Binary alloy on the pyrochlore lattice, with V₁, V₂, V₃ and V₄

The infinite pyrochlore lattice has sites (0,0,0), (1,1,0), (1,0,1), (0,1,1), repeated with periods (2,2,0), (2,0,2) and (0,2,2), with metric R² = x² + y² + z². Each site has an occupation n = 0 or 1, and H = Σ V nᵢnⱼ, counting each pair once, with couplings labelled by symmetry class. A solute atom has n = 1, and a host atom n = 0.

class | R² | example | pairs per site
1 | 2 | (0,0,0) to (1,1,0) | 3
2 | 6 | (0,0,0) to (2,−1,1) | 6
3 | 8 | (0,0,0) to (−2,2,0), no site at its midpoint | 3
4 | 10 | (0,0,0) to (−3,1,0) | 6

Bound the least energy per site E₀ at each concentration θ from 0 to 1/3, for (V₁, V₂, V₃, V₄) = (−3, 2, −2, 3) and (20, 12, 9, 6).

With spatial averages θ = ⟨n⟩ and P = ⟨nᵢnⱼ⟩, the energy per site is E = 3V₁P₁ + 6V₂P₂ + 3V₃P₃ + 6V₄P₄. An inequality that holds in every state of a small cluster can be averaged over all the cluster's symmetry images. That makes it a linear constraint on these moments in any configuration, periodic or not. Below, a, b, c, … are the values on a cluster's sites, in order, and brackets give the classes of their pairs. Coexisting domains of two structures attain the chord between their points (θ, E). Kanamori's method proves a chord to be E₀ by writing E minus the chord as a sum of nonnegative terms.

For (−3, 2, −2, 3), E = −9P₁ + 12P₂ − 6P₃ + 18P₄. A search of periodic cells suggests these structures, with moments (θ, P₁, P₂, P₃, P₄):
I: the pure host; (0, 0, 0, 0, 0); E = 0
II: solute atoms only where x − y + z ≡ 2 mod 4 (4-site cell, space group R-3m); (1/4, 0, 0, 1/4, 0); E = −3/2
III: solute atoms only where x + y − z ≡ 0 mod 8 (8-site cell, space group R-3m); (3/8, 1/4, 1/8, 1/8, 0); E = −3/2

On the tetrahedron a (−1,0,−1), b (0,0,0), c (1,1,0), d (−2,2,0) [ab, bc in class 1; ac, ad in 2; bd in 3; cd in 4], the integer N = a−b+c+d has ⟨N⟩ = 2θ and ⟨N²⟩ = 4θ − 4P₁ + 4P₂ − 2P₃ + 2P₄, so N(N−1) ≥ 0 gives L₁ = θ − 2P₁ + 2P₂ − P₃ + P₄ ≥ 0.
Chord I–II is exact, as E + 6θ = 6L₁ + 3P₁ + 12P₄ ≥ 0.
On the right triangle a (3,−1,0), b (0,0,0), c (1,1,0) [bc in 1; ac in 3; ab in 4], (a+b−c)(a+b−c−1) ≥ 0 gives L₂ = θ − P₁ − P₃ + P₄ ≥ 0.
On the tetrahedron a (3,−1,0), b (2,2,0), c (1,0,1), d (4,1,1) [ac, ad, bc, bd in 2; ab, cd in 4], N = a+b+c+d has ⟨N⟩ = 4θ and ⟨N²⟩ = 4θ + 8P₂ + 4P₄, so (N−1)(N−2) ≥ 0 gives L₃ = 1 − 4θ + 4P₂ + 2P₄ ≥ 0.
Chord II–III is exact, as E + 3/2 = 3L₁ + 3L₂ + (3/2)L₃ + 9P₄ ≥ 0.

A linear program at fixed θ also bounds E₀, starting from the range that the one-site moment leaves each term alone (Fréchet's inequalities). The table gives its bound at the θ of II as larger clusters are admitted, and the gap there, relative to the 39/16 by which II beats a random arrangement with the same θ, which has E = 15/16.

θ | 1/4 | gap
each term alone (Fréchet) | −15/4 | 92%
plus L on ≤ 3 sites | −9/4 | 31%
plus L on ≤ 4 sites | −3/2 | 0

For (20, 12, 9, 6), E = 60P₁ + 72P₂ + 27P₃ + 36P₄. The candidates are:
I: θ = 0, E = 0
IV: solute atoms only where 5x + 3y + z ≡ 2 mod 12 (12-site cell, space group C2/m); (1/12, 0, 0, 0, 0); E = 0
V: solute atoms only where 5x + 3y + z ≡ 2, 6 mod 12 (12-site cell, space group C2/m); (1/6, 0, 0, 1/12, 0); E = 9/4
II: θ = 1/4, E = 27/4
VI: solute atoms only at (1,1,0), (1,0,1), (1,3,2), (1,1,4), with periods (2,0,2), (0,4,0), (−2,2,4) (12-site cell, space group P-1); (1/3, 1/18, 1/18, 1/4, 1/18); E = 193/12

Chord I–IV is exact, as E = 60P₁ + 72P₂ + 27P₃ + 36P₄ ≥ 0.
On a (1,1,0), b (2,2,0), c (1,0,1), d (0,1,1), e (3,2,1), f (2,3,1), g (2,0,2), k (3,1,2), l (0,2,2), m (1,3,2), o (2,1,3), p (1,2,3), add these lines, whose means follow the arrows:
  −(a + b + c + d + e + f + g + k + l + m + o + p) → −12θ
  ab + ac + ad + be + bf + cd + cg + dl + ef + ek + fm + gk + go + ko + lm + lp + mp + op → 18P₁
  ae + af + ag + al + bc + bd + bk + bm + ck + cl + co + dg + dm + dp + eg + em + eo + fk + fl + fp + gp + kp + lo + mo → 24P₂
  ak + am + bg + bl + ce + cp + df + do + ep + fo + gl + km → 12P₃
  ao + ap + bo + bp + cf + cm + de + dk + el + fg + gm + kl → 12P₄
Over 2¹² states the least sum is −1, so L₄ = 1 − 12θ + 18P₁ + 24P₂ + 12P₃ + 12P₄ ≥ 0.
Chord IV–V is exact, as E − (27θ − 9/4) = (9/4)L₄ + (39/2)P₁ + 18P₂ + 9P₄ ≥ 0.
On a (1,1,0), b (2,2,0), c (1,0,1), d (0,1,1), e (2,3,1), f (2,0,2), g (3,1,2), k (1,2,3), add:
  −(a + b + c + d + e + f + g + k) → −8θ
  ab + ac + ad + be + cd + cf + fg → 7P₁
  ae + af + bc + bd + bg + cg + df + dk + eg + ek + fk + gk → 12P₂
  ag + bf + ck + de → 4P₃
  ak + bk + ce + dg + ef → 5P₄
Over 2⁸ states the least sum is −1, so L₅ = 1 − 8θ + 7P₁ + 12P₂ + 4P₃ + 5P₄ ≥ 0.
On a (3,−1,0), b (4,0,0), c (1,1,0), d (2,2,0), e (2,−1,1), f (1,0,1), g (4,1,1), k (3,2,1), add:
  −(a + b + c + d + e + f + g + k) → −8θ
  ab + ae + bg + cd + cf + dk + ef + gk → 8P₁
  af + ag + be + bk + ce + ck + df + dg → 8P₂
  ac + bd + eg + fk → 4P₃
  ad + ak + bc + bf + cg + de + ek + fg → 8P₄
Over 2⁸ states the least sum is −1, so L₆ = 1 − 8θ + 8P₁ + 8P₂ + 4P₃ + 8P₄ ≥ 0.
On a (1,1,0), b (2,2,0), c (1,0,1), d (0,1,1), e (3,2,1), f (2,3,1), g (2,0,2), k (3,1,2), add:
  −(a + b + c + d + e + f + g + k) → −8θ
  ab + ac + ad + be + bf + cd + cg + ef + ek + gk → 10P₁
  ae + af + ag + bc + bd + bk + ck + dg + eg + fk → 10P₂
  ak + bg + ce + df → 4P₃
  cf + de + dk + fg → 4P₄
Over 2⁸ states the least sum is −1, so L₇ = 1 − 8θ + 10P₁ + 10P₂ + 4P₃ + 4P₄ ≥ 0.
Chord V–II is exact, as E − (54θ − 27/4) = (18/5)L₅ + (27/20)L₆ + (9/5)L₇ + 6P₁ ≥ 0.
On a (3,0,−1), b (4,0,0), c (1,1,0), d (2,2,0), e (2,−1,1), f (1,0,1), g (4,1,1), k (3,1,2), add:
  −2(a + b + c + d + e + f + g + k) → −16θ
  ab + bg + cd + cf + ef + gk → 6P₁
  ac + ad + ae + ag + be + bk + ce + df + dg + dk + ek + fk → 12P₂
  af + bd + ck + eg → 4P₃
  ak + bc + bf + cg + de + fg → 6P₄
Over 2⁸ states the least sum is −3, so L₈ = 3 − 16θ + 6P₁ + 12P₂ + 4P₃ + 6P₄ ≥ 0.
On the sites of L₆, add:
  −2(a + b + c + d + e + f + g + k) → −16θ
  ab + ae + bg + cd + cf + dk + ef + gk → 8P₁
  af + ag + be + bk + ce + ck + df + dg → 8P₂
  ac + bd + eg + fk → 4P₃
  ad + ak + bc + bf + cg + de + ek + fg → 8P₄
Over 2⁸ states the least sum is −3, so L₉ = 3 − 16θ + 8P₁ + 8P₂ + 4P₃ + 8P₄ ≥ 0.
On the sites of L₇, add:
  −2(a + b + c + d + e + f + g + k) → −16θ
  ab + ac + ad + be + bf + cd + cg + ef + ek + gk → 10P₁
  ae + af + ag + bc + bd + bk + ck + dg + eg + fk → 10P₂
  ak + bg + ce + df → 4P₃
  cf + de + dk + fg → 4P₄
Over 2⁸ states the least sum is −3, so L₁₀ = 3 − 16θ + 10P₁ + 10P₂ + 4P₃ + 4P₄ ≥ 0.
Chord II–VI is exact, as E − (112θ − 85/4) = L₃ + (4/3)L₈ + (13/12)L₉ + (13/3)L₁₀ ≥ 0.
The formation energies E − 195θ are −65/4 (IV), −121/4 (V), −42 (II) and −587/12 (VI). At θ = 1/3 the linear program's bound, with Fréchet's inequalities always kept, drops from 193/12 to 16 without L₃, 187/12 without L₈, 253/16 without L₉ and 14 without L₁₀. No other single L matters there.

The searches whose results were kept took 0.9 s, with candidate clusters and inequalities already listed.